Three proposed lower bounds for BLi⁷⁺ at R = 0.12

In atomic units and in the continuum, h = −∇²/2 − 5/r₁ − 3/r₂, with the centres fixed 0.12 apart. E is its lowest level.
Test these claims.
(a) The first atom has at least −25/2, and by Newton's theorem its cloud feels at most 3/0.12 from the other centre, so E ≥ −25/2 − 3/0.12.
(b) exp(−5r₁ − 3r₂) has the local energy −17 − 15·cos θ, with θ the angle at the electron. Where r₁ = r₂ = 0.12, θ = 60°, and the electron is mostly closer, so E ≥ −17 − 15/2.
(c) By Teller's theorem the total energy, with the repulsion 15/0.12, is at least that of the separated parts, so E ≥ −25/2 − 15/0.12.

Final and intermediate bounds are rounded outwards (lower ones down, upper ones up), with their coefficients and those of P rounded in the safe direction. The gap comes from the printed bounds.

1. A bound that holds. Put ξ = (r₁ + r₂)/0.12, η = (r₂ − r₁)/0.12, x = (1 − η)/2 and ψ = (ξ + c)^σ·e^(βη − pξ)P(x), with σ = 0.96/(2p) − 1. Then hψ/ψ + 2p²/0.12² = (GP/P − f)/(2r₁r₂), where y = 1/(ξ + c),
f = σ[2pc + σ + 1 − 2(p(c² − 1) + cσ)y + (σ − 1)(c² − 1)y²] and GP = x(1 − x)(4(p² − β²)P + 4βP′ − P″) + (1 − 2x)((2β − 0.24)P − P′).
By Barta's inequality, P > 0 and GP ≥ P·max f prove that h is at least −2p²/R², with R the distance between the centres. P comes from the power series, and a polynomial is nonnegative on [0, 1] if its coefficients' running sums are.
At p = 0.453, σ = 0.96/0.906 − 1 ≈ 0.059603, and c = 0.96 gives f ≤ 0.1150 − 0.0025y + 0.0044y² ≤ 0.115 for 0 < y ≤ 1/1.96.
With β = 0.125, P = 1 − 0.105x + 0.121x² has GP − 0.115P = 0.002861x + 0.05093372x² + 0.047963936x³ − 0.091758656x⁴, with running sums 0, 0.002861, 0.05379472, 0.101758656, 0.01.
So E ≥ −2·0.453²/0.12² ≥ −28.502.

2. A trial state. Take e^(−0.44ξ)Y with Y = 1 + 0.13η + 0.04η². The volume element is (ξ² − η²)dξ dη. So for charges Z₁ and Z₂ and a decay rate w in ξ, ⟨h⟩ = 2⟨w²(ξ² − 1) + (1 − η²)Y′²/Y² − R(Z₁ + Z₂)ξ − R(Z₁ − Z₂)η⟩/(R²⟨ξ² − η²⟩), with separate averages over ξ and η. The weight e^(−0.88ξ) on ξ > 1 gives ⟨ξ⟩ = 47/22 and ⟨ξ²⟩ = 1417/242. Also
Y² = 1 + 0.26η + 0.0969η² + 0.0104η³ + 0.0016η⁴ and (1 − η²)Y′² = 0.0169 + 0.0208η − 0.0105η² − 0.0208η³ − 0.0064η⁴.
The weight Y² has mean 1.03262 on |η| < 1, and gives ⟨η⟩ ≈ 0.0859432, ⟨η²⟩ ≈ 0.341793 and ⟨(1 − η²)Y′²/Y²⟩ = 606/51631. So
⟨h⟩ ≈ 2(0.44²·4.85537 + 0.0117371 − 0.96·2.13636 − 0.24·0.0859432)/(0.12²(5.85537 − 0.341793)), and ⟨h⟩ ≤ −28.208.

3. The claims.
(a) comes to −37.5. That's true, as E ≥ −28.502, but the argument fails. Newton's theorem needs a spherical cloud, and the electron can move towards the other centre.
(b) comes to −24.5, and is false: the trial state lies at least 3.708 below it. Barta's bound needs the least local energy anywhere, however unlikely the place. On the axis beyond either centre θ = 0, which gives −32.
(c) comes to −137.5. That's true, as E ≥ −28.502, but the argument fails. Teller's theorem is about the Thomas–Fermi functional, not the Schrödinger equation.

Result: −28.502 ≤ E ≤ −28.208. The gap is 1.0% of the trial state's total binding, 28.208.